The ground-state spin of Cu₆Ni₆ as a ring of 3 linked cubanes

Sites 1, 4, 5, 8, 9, 12 are Cu²⁺ (s = 1/2); sites 2, 3, 6, 7, 10, 11 are Ni²⁺ (s = 1). H = Σ J Sᵢ·Sⱼ over 21 bonds (model values, cm⁻¹):
J = 100 on 1–12, 4–5, 8–9
J = 40 on 1–2, 1–3, 2–4, 3–4, 5–6, 5–7, 6–8, 7–8, 9–10, 9–11, 10–12, 11–12
J = 10 on 1–4, 2–3, 5–8, 6–7, 9–12, 10–11
Without diagonalizing, which total spin from 0 to 9 has the least energy E(S)? M is the total Sᶻ.

Bounds, including those in the coupled state's steps, are rounded outwards (lower ones down, upper ones up). Differences and the percentage come from the printed bounds.

Lieb–Mattis fails on the loop 1–2–3–1, with its 3 antiferromagnetic bonds. A best collinear state turns 2, 3, 5, 8, 10, 11 down and frustrates 1–4, 1–12, 2–3, 5–8, 6–7, 9–12, 10–11, for an energy −352.5 + 2×62.5 = −227.5 and |M| = 1.

S(A) sums the spins on the sites A, and a ⊗ b → c gives the sizes of two spins and of their sum. In a coupled state Sᵢ acts as gᵢS(A) (projection theorem), with g = 1 at first. Joining A to B adds the energy K times the product S(A)·S(B), where K = Σ J gᵢgⱼ over the bonds between them:
  Align S(1,11) to 3/2: g = 1/3 for s = 1/2 and 2/3 for s = 1.
  Align S(2,3) to 2: g = 1/2, inner bonds 10×1 = 10.
  Align S(6,7) to 2: g = 1/2, inner bonds 10×1 = 10.
  Align S(8,10) to 3/2: g = 1/3 for s = 1/2 and 2/3 for s = 1.
  S(1,11) with S₁₂, 3/2 ⊗ 1/2 → 1: product (2 − 3.75 − 0.75)/2 = −1.25, K = 100×(1/3) + 40×(2/3) = 60, energy −75; g scales by (3.75 − 1.25)/2 = 5/4 and −1/4.
  S(8,10) with S₉, 3/2 ⊗ 1/2 → 1: product (2 − 3.75 − 0.75)/2 = −1.25, K = 100×(1/3) + 40×(2/3) = 60, energy −75; g scales by (3.75 − 1.25)/2 = 5/4 and −1/4.
  S(1,11,12) with S(2,3), 1 ⊗ 2 → 1: product (2 − 2 − 6)/2 = −3, K = 2×40×(5/12)×(1/2) = 50/3, energy −50; g scales by (2 − 3)/2 = −1/2 and 3/2.
  S(6,7) with S(8,9,10), 2 ⊗ 1 → 1: product (2 − 6 − 2)/2 = −3, K = 2×40×(5/12)×(1/2) = 50/3, energy −50; g scales by (6 − 3)/2 = 3/2 and −1/2.
  S(1,2,3,11,12) with S₅, 1 ⊗ 1/2 → 3/2: product (3.75 − 2 − 0.75)/2 = 0.5, K = 0, energy 0; g scales by (2 + 0.5)/3.75 = 2/3 and 1/3.
  S₄ with S(6…10), 1/2 ⊗ 1 → 3/2: product (3.75 − 0.75 − 2)/2 = 0.5, K = 0, energy 0; g scales by (0.75 + 0.5)/3.75 = 1/3 and 2/3.
  S(1,2,3,5,11,12) with S(4,6…10), 3/2 ⊗ 3/2 → 0: product (0 − 3.75 − 3.75)/2 = −3.75, K = 2×10×(−5/36)×(1/3) + 4×40×(1/3)×(1/2) + 100×(1/3)×(1/3) + 2×40×(−5/18)×(1/12) + 10×(−5/18)×(−5/18) + 10×(1/12)×(1/12) = 23225/648, energy < −134.40.
So min E ≤ 2×10 − 2×75 − 2×50 − 134.40 = −364.40, with S = 0. A matrix-product state certifies E(0) ≤ −384.89. Any sector with a lower bound above that is out.

Split H − 170M into solvable pieces, whose minima add up to a lower bound. M′ is a piece's own M:
  100 S₁·S₁₂ − 75M′ is least at 1/2 ⊗ 1/2 → 0: 100×(−0.75) − 75×0 = −75; likewise S₄·S₅ and S₈·S₉
  30 S₁·S(2,3) − 75M′ is least at 1/2 ⊗ 2 → 3/2: 30×(−1.5) − 75×(3/2) = −157.5; likewise S₄·S(2,3), S₅·S(6,7), S₈·S(6,7), S₉·S(10,11) and S₁₂·S(10,11)
  5 S(1,2,3,4)² − 20M′ is least at spin 1: 5×2 − 20×1 = −10; likewise S(5,6,7,8)² and S(9,10,11,12)²
Bonds in several pieces get their full J: 30 + 10 = 40 on 1–2 (and bonds equivalent by symmetry). The pieces' fields total 2×75 + 20 = 170 on every site. Subtract the squares' s(s+1) terms, 82.5. The sum is −3×75 − 6×157.5 − 3×10 − 82.5 = −1282.5, so at M = S, E(S) ≥ −1282.5 + 170S. That reaches −384.89 at S ≈ 5.28, and excludes S ≥ 6.

A moment bound minimizes ⟨H⟩ requiring only ⟨O†O⟩ ≥ 0 for spin polynomials O of a given degree (at degree 3, scalars and vectors on connected sites), and that S² acts as S(S+1) in the moments used. Optimality adds two facts about a sector's lowest state: ⟨[H, Sᵢ·Sⱼ×Sₖ]⟩ = 0, and ⟨[O, [H, O]]⟩ ≥ 0 for O = Σ c Sᵢ·Sⱼ. Certified bounds on E(S) (costs are for S = 0), with a dash where one wasn't run:
S | multiplets | degree 1 (9 moments, <0.1 s) ≥ | degree 2 (138, 0.1 s) ≥ | + optimality (138, 0.3 s) ≥ | + degree 3 (378, 0.6 s) ≥ | trial ≤
0 | 628 | −686.75 | −387.91 | −386.66 | −384.95 | −384.89
1 | 1608 | −679.88 | −384.91 | −383.68 | −381.42 | −379.92
2 | 1945 | −665.61 | −378.12 | – | – | –
3 | 1667 | −642.71 | −366.07 | – | – | –
4 | 1092 | −609.01 | −339.67 | – | – | –
5 | 554 | −560.90 | −293.89 | – | – | –
The spins not listed are already excluded.

Degree 1 removes none; degree 2 removes S = 2 to 5; optimality removes S = 1. E(0) is enclosed to 0.06 cm⁻¹ (0.016% of 384.89). So the ground state has S = 0, and not the collinear 1. The lowest level of another spin lies between −381.42 + 384.89 = 3.47 and −379.92 + 384.95 = 5.03 cm⁻¹ higher.

Uncertified, symmetrized ⟨Sᵢ·Sⱼ⟩ at S = 0 in the last relaxation (trial state in brackets), for one bond of each symmetry class: −0.65 (−0.65) on 1–2, 0.18 (0.18) on 1–4, −0.36 (−0.36) on 1–12, 1.00 (1.00) on 2–3.